Quantum bond vibrations in a C₁₈H₁₄ skeleton with two five-membered rings and one six-membered ring

In a Su–Schrieffer–Heeger model without Coulomb terms, 18 π electrons in all, each of spin ½, move on 18 carbon atoms, bonded along 1–2–3–4–5–6–7–8–9–10–11–12–13–14–15–11, 5–18–17–16–7, 6–10. The one-electron matrix h has −t on each of the 20 bonds, and each t is the coordinate of its own untruncated oscillator, with the potential (t − 1)²/κ and the quantum ω. In units of an unstrained bond's hopping, κ = 0.6 and ω = 0.1. Enclose the ground energy E, counted from the free oscillators' zero-point energy.

Bounds are rounded outwards (lower ones down, upper ones up), and both terms of a bond's energy are rounded so as to lower it. The tables' gaps come from the printed numbers.

At t = 1, det(x + h) = (x² + x − 1)(x¹⁶ − x¹⁵ − 18x¹⁴ + 17x¹³ + 128x¹² − 115x¹¹ − 461x¹⁰ + 398x⁹ + 892x⁸ − 752x⁷ − 895x⁶ + 759x⁵ + 392x⁴ − 359x³ − 33x² + 50x − 4). The occupied Hückel levels are −2.480, −2.085, −1.778, −1.526, −1.306, −0.928, −0.677, −0.618, −0.503, which give −23.802. A Lewis structure that doubles 1–2, 3–4, 5–18, 6–7, 8–9, 10–11, 12–13, 14–15, 16–17, at t = 1.6, gives E ≤ −9·2.6 = −23.4.

At any geometry the electrons' energy is at least −tr|X|, with X = h − μ, and tr|X| ≤ tr(A + XA⁻¹X)/2 for every matrix A > 0. That is quadratic in the t's, so H lies above a set of softened harmonic oscillators. For μ = 0 and a diagonal A, each atom adds −A/2. A bond gains −ct², with c the mean of 1/A on its two atoms, and its ground energy is −c/(1 − κc) + (ω/2)(√(1 − κc) − 1).
A = 2.1, as in McClelland's bound, gives E ≥ −18·1.05 − 20(0.6667 + 0.0078) = −32.39. Better, take A = 1.5 on the one atom with one bond, 2 on the twelve atoms with two bonds and 2.4 on the five atoms with three bonds:
one bond of type 1–2: c = 7/12, 1 − κc = 13/20, energy −0.8975 − 0.0097
eight bonds of type 2–2: c = 1/2, 1 − κc = 7/10, energy −0.7143 − 0.0082
seven bonds of type 2–3: c = 11/24, 1 − κc = 29/40, energy −0.6322 − 0.0075
four bonds of type 3–3: c = 5/12, 1 − κc = 3/4, energy −0.5556 − 0.0067
So E ≥ −(1·1.5 + 12·2 + 5·2.4)/2 − 1·0.9072 − 8·0.7225 − 7·0.6397 − 4·0.5623 = −32.1643.

From above, relaxing the bonds to t = 1 + κp, with p the bond order, moves the levels to −3.29, −2.82, −2.43, −2.12, −1.77, −1.26, −1.04, −0.99, −0.77, at an elastic cost of 4.607. From the unrounded levels, that determinant gives E ≤ −28.327, and mixing in states with one phonon and one electron–hole pair gives E ≤ −28.388 (30 ms). The unrounded levels' HOMO–LUMO gap goes from 0.413 to 0.811. The tables give upper minus lower bound relative to the upper bound's gain over Hückel, here 4.586. The choice A = |X|, with μ at the Fermi level, makes the inequality exact at one geometry. At the relaxed one its diagonal is 1.42, 1.91, 1.78, 1.77, 2.11, 2.01, 2.09, 1.72, 1.77, 1.99, 2.02, 1.72, 1.76, 1.76, 1.72, 1.78, 1.85, 1.78. The first two rows are worked above, and each later bound is a separate certificate with a full matrix A.
A | E ≥ | gap
a number | −32.39 | 87%
by number of bonds | −32.1643 | 82%
|X| with every t ≈ 1.36 | no bound: the oscillators are unstable | undefined
|X| at the relaxed geometry | −28.633 | 5.3%
optimized (40 ms) | −28.621 | 5.1%

At the relaxed geometry the comparison potential touches the true one and is convex, so for classical nuclei that geometry is the global minimum (to 10⁻⁶ in energy). The optimized A leaves frequencies of 0.52 to 0.86 times ω. Against the determinant it loses 0.294, 2.9% of that in the potential's minimum and 97.1% in zero-point energy, while the phonon admixture gains 0.061. Uncertified:
bonds | Hückel p | relaxed t | mean t in the lower bound
1–2 | 0.86 | 1.55 | 1.54
2–3 | 0.50 | 1.24 | 1.25
3–4 | 0.76 | 1.50 | 1.49
4–5 | 0.48 | 1.24 | 1.25
5–6 | 0.57 | 1.36 | 1.35
5–18 | 0.54 | 1.34 | 1.34
6–7 | 0.54 | 1.34 | 1.33
6–10 | 0.42 | 1.23 | 1.24
7–8 | 0.41 | 1.21 | 1.22
7–16 | 0.64 | 1.40 | 1.39
8–9 | 0.78 | 1.51 | 1.49
9–10 | 0.48 | 1.25 | 1.26
10–11 | 0.58 | 1.41 | 1.38
11–12, 11–15 | 0.49 | 1.25 | 1.27
12–13, 14–15 | 0.75 | 1.49 | 1.47
13–14 | 0.53 | 1.26 | 1.28
16–17 | 0.61 | 1.37 | 1.37
17–18 | 0.71 | 1.42 | 1.42

one change | range of relaxed t | E ≥, relaxed A | E ≥, optimized A | E ≤ | gap
ω = 0.03 | as above | −28.420 | −28.418 | −28.346 | 1.6%
ω = 0.3 | as above | −29.243 | −29.163 | −28.489 | 14%
ω = 0.5 | as above | −29.853 | −29.661 | −28.573 | 23%
ω = 1 | as above | −31.379 | −30.790 | −28.739 | 42%
κ = 0.1 | 1.04 to 1.09 | −24.611 | −24.610 | −24.559 | 6.7%
κ = 0.2 | 1.08 to 1.18 | −25.418 | −25.414 | −25.319 | 6.3%
κ = 0.3 | 1.11 to 1.27 | −26.223 | −26.216 | −26.081 | 5.9%
κ = 1.2 | 1.37 to 2.13 | −33.477 | −33.461 | −33.097 | 3.9%
κ = 1.5 | 1.43 to 2.43 | unstable | −35.907 | −35.497 | 3.5%